Weighted clusters for the spin-1/2 XXZ model in a field on a bond-depleted triangular lattice, J = (1, 0.6, 0.6, 0.4), Δ = 2, h = 2

Spins 1/2 sit on an infinite triangular lattice with 1/3 of its bonds removed. Its 2D cell has two sites (A, B), and A(1,0) is A shifted by (1,0) cells. Each cell's four bonds form four symmetry classes:
class 1, J₁ = 1: A–A(1,0) (making chains)
class 2, J₂ = 0.6: A–B (making dimers)
class 3, J₃ = 0.6: A–B(−1,0) (making dimers)
class 4, J₄ = 0.4: A–B(0,1) (making dimers)
H = Σ J (SˣᵢSˣⱼ + SʸᵢSʸⱼ + Δ SᶻᵢSᶻⱼ) − h Σ Sᶻᵢ counts each bond once, with Δ = 2, h = 2 and ħ = 1. Bound the ground-state energy per site, e.

Bounds are rounded outwards (lower ones down, upper ones up), and the levels in the term-by-term sum down. Gaps and percentages come from the printed numbers.

Let t₁, t₂, t₃, t₄ be the means of ⟨SˣSˣ + SʸSʸ⟩ over each class, z₁, z₂, z₃, z₄ those of ⟨SᶻSᶻ⟩ over each class and m(A), m(B) those of ⟨Sᶻ⟩ over each letter's sites. Then e = 0.5 t₁ + 0.3 t₂ + 0.3 t₃ + 0.2 t₄ + z₁ + 0.6 z₂ + 0.6 z₃ + 0.4 z₄ − m(A) − m(B). Let each bond take the field (5/9)|J| from an A site and 1.25 |J| from a B site. One bond splits by its total Sᶻ, with levels −1, 0, −1/18, 19/18 in class 1; −0.3 ± √(0.3² + (5/24)²), −29/120, 101/120 in classes 2 and 3; −0.2 ± √(0.2² + (5/36)²), −29/180, 101/180 in class 4. Term by term, e ≥ −(1/2) × 1 − 0.6653 − (1/2) × 0.4435 > −1.3871.

Any state bounds e from above. These repeat a unit along the given cell vectors, perhaps with commuting or disjoint gates on top, so that interval arithmetic can evaluate them on the infinite lattice.
optimized unit | repeated by | e ≤
four unentangled spins | (1,1) (1,−1) | −0.75 + 10⁻⁶
four spins with 8 commuting gates exp(−iθSᶻSᶻ), one a bond, in local axes | (1,1) (1,−1) | −0.8138
one 16-site cluster | (3,1) (2,−2) | −0.8122
one 16-site cluster joined by two 4-site gates | (3,−1) (2,2) | −0.8188

For Anderson's cluster bound, spread one cell's total couplings, 1 for t₁, 0.6 for t₂, 0.6 for t₃, 0.4 for t₄, 2 for z₁, 1.2 for z₂, 1.2 for z₃, 0.8 for z₄, −2 for m(A) and −2 for m(B), over the matching terms in a cluster, to make an operator W. Averaged over its symmetry copies, ⟨W⟩ = 2e in the ground state, so e ≥ λ/2 for its lowest eigenvalue λ. The weights can be tuned, and other terms added with weights that cancel over equivalent places, since neither changes that average. These are six of 47 clusters tried with tuned weights, each the best trade-off of bound and simplicity in its size range, except V, picked as a weaker contrast:
I, A with four of its five neighbours and one further site: A, B(−1,0), A(−1,0), B, A(1,0), A(−1,−1)
II, B with its three neighbours and four further sites: B, A, A(1,0), A(0,−1), B(−1,0), A(−1,0), B(1,0), A(2,0)
III, a triangle with six of its seven neighbours and one further site: A, B, A(1,0), B(−1,0), A(−1,0), B(1,0), A(2,0), A(0,−1), B(1,1), A(−1,−1)
IV, a pentagon with seven of its eight neighbours: A, B, A(0,−1), A(−1,−1), B(−1,0), A(−1,0), B(−1,−1), A(1,0), A(1,−1), B(0,−1), A(−2,−1), B(−2,−1)
V, a class-4 bond with its six neighbours and four further sites: A, B(0,1), A(1,0), B, A(0,1), A(1,1), A(−1,0), B(−1,0), B(−1,1), B(1,1), A(−1,1), B(1,0)
VI, a pentagon with seven of its eight neighbours and one further site: A, B, A(0,−1), A(−1,−1), B(−1,0), A(−1,0), B(−1,−1), A(1,0), A(1,−1), B(0,−1), A(−2,−1), B(−2,−1), B(−2,0)

The table has certified lower bounds on e, with the number of free weights in brackets. The gap is from a row's best bound to the best trial state's energy, relative to that energy's magnitude, 0.8188.
cluster | sites | bonds by class | equal weights | tuned weights | added pair terms | added three-site terms | gap | seconds
I | 6 | 2+2+2+1 | −0.9747 | −0.8624 (10) | none free | −0.8612 (14) | 5.2% | 0.3
II | 8 | 3+3+3+1 | −0.9289 | −0.8549 (18) | −0.8546 (26) | −0.8545 (66) | 4.4% | 1
III | 10 | 4+3+3+3 | −0.9433 | −0.8533 (26) | −0.8519 (48) | −0.8516 (140) | 4.0% | 12
IV | 12 | 5+5+5+2 | −0.9885 | −0.8518 (36) | −0.8510 (80) | not run | 3.9% | 24
V | 12 | 4+6+4+3 | −0.9228 | −0.8557 (36) | −0.8548 (84) | not run | 4.4% | 25
VI | 13 | 5+5+6+3 | −0.9381 | −0.8517 (41) | −0.8509 (101) | not run | 3.9% | 66
On VI, tuned weights close 72% of the gap from −0.9381 and added pair terms 0.67%. The 10 sites of III beat the 12 of V by 0.0032.

Number the sites of I from 1 to 6. Each row's terms share its weight evenly.
for | terms | equal weight | mean in a ground state of that W | tuned weight
t₁ | 1–3 | 0.5 | −0.218 | 0.203
t₁ | 1–5 | 0.5 | −0.222 | 0.797
t₂ | 1–4 | 0.3 | −0.060 | 0.402
t₂ | 2–3 | 0.3 | 0.020 | 0.198
t₃ | 1–2 | 0.3 | −0.081 | 0.4
t₃ | 4–5 | 0.3 | 0.015 | 0.2
t₄ | 2–6 | 0.4 | −0.001 | 0.4
z₁ | 1–3 | 1 | −0.216 | 1.909
z₁ | 1–5 | 1 | −0.217 | 0.091
z₂ | 1–4 | 0.6 | −0.191 | 0.204
z₂ | 2–3 | 0.6 | 0.219 | 0.996
z₃ | 1–2 | 0.6 | −0.193 | 1.416
z₃ | 4–5 | 0.6 | 0.220 | −0.216
z₄ | 2–6 | 0.8 | 0.246 | 0.8
m(A) | 1 | −0.5 | −0.378 | −1.037
m(A) | 3 | −0.5 | 0.446 | −0.638
m(A) | 5 | −0.5 | 0.444 | 0.104
m(A) | 6 | −0.5 | 0.500 | −0.429
m(B) | 2 | −1 | 0.492 | −1.814
m(B) | 4 | −1 | 0.496 | −0.186
Equal weights let m(A) be −0.378 on site 1 but 0.500 on the equivalent site 6. Tuning gives these two terms the weights −1.0 and −0.43, and both means become 0.028 in a mixture of the tuned W's lowest states. For total Sᶻ = 0, 1, 2, 3, W's lowest levels are −1.7243, −1.7246, −1.7250, −0.7000, and no other sector goes below the least of them. With these rounded weights, interval Cholesky factorization proves W ≥ −1.7250, so e ≥ −0.8625. The table's −0.8624 comes from a separate certificate, with the weights tuned to seven decimals.

The best lower bound is the table's entry for VI with added pair terms, whose certificate isn't printed. So −0.8509 ≤ e ≤ −0.8188, which is 0.0688 to 0.1009 below the unentangled state's −0.75. Diagonalizing 16 sites with periods (4,0) (0,2) gives an uncertified −0.8501.
uncertified mean | optimum of cluster VI | best trial state | difference × coefficient in e
t₁ | −0.2773 | −0.1947 | 0.0413
t₂ | −0.0203 | −0.0405 | −0.0061
t₃ | −0.0211 | −0.0278 | −0.0020
t₄ | −0.0315 | −0.0136 | 0.0036
z₁ | −0.1951 | −0.2006 | −0.0055
z₂ | 0.0024 | 0.0004 | −0.0012
z₃ | 0.0023 | 0.0012 | −0.0007
z₄ | 0.0023 | 0.0032 | 0.0004
m(A) | 0.0084 | 0.0092 | −0.0008
m(B) | 0.4937 | 0.4908 | 0.0029
The last column adds up to 0.0319, which differs from cluster VI's gap of 0.0321 owing to rounding.

Retuning cluster IV, without added terms, at other values of h gives these bounds, beside some of its uncertified means:
h | e ≥ | m(A) | m(B)
0.5 | −0.4929 | −0.05 | 0.42
1 | −0.6045 | −0.001 | 0.49
1.5 | −0.7274 | 0.01 | 0.49
2.5 | −0.9772 | 0.01 | 0.49
3 | −1.1089 | 0.08 | 0.49
4 | −1.4274 | 0.22 | 0.50
Used as a trial state at another h, the original ground state has energy e + (−0.5 m(A) − 0.5 m(B))(h − 2), which can't be below that row's bound. Since e ≤ −0.8188, h = 3 gives 0.5 m(A) + 0.5 m(B) ≤ (−1.1089 + 0.8188)/(−1) ≤ 0.291 and h = 0.5 gives 0.5 m(A) + 0.5 m(B) ≥ (−0.4929 + 0.8188)/1.5 ≥ 0.217.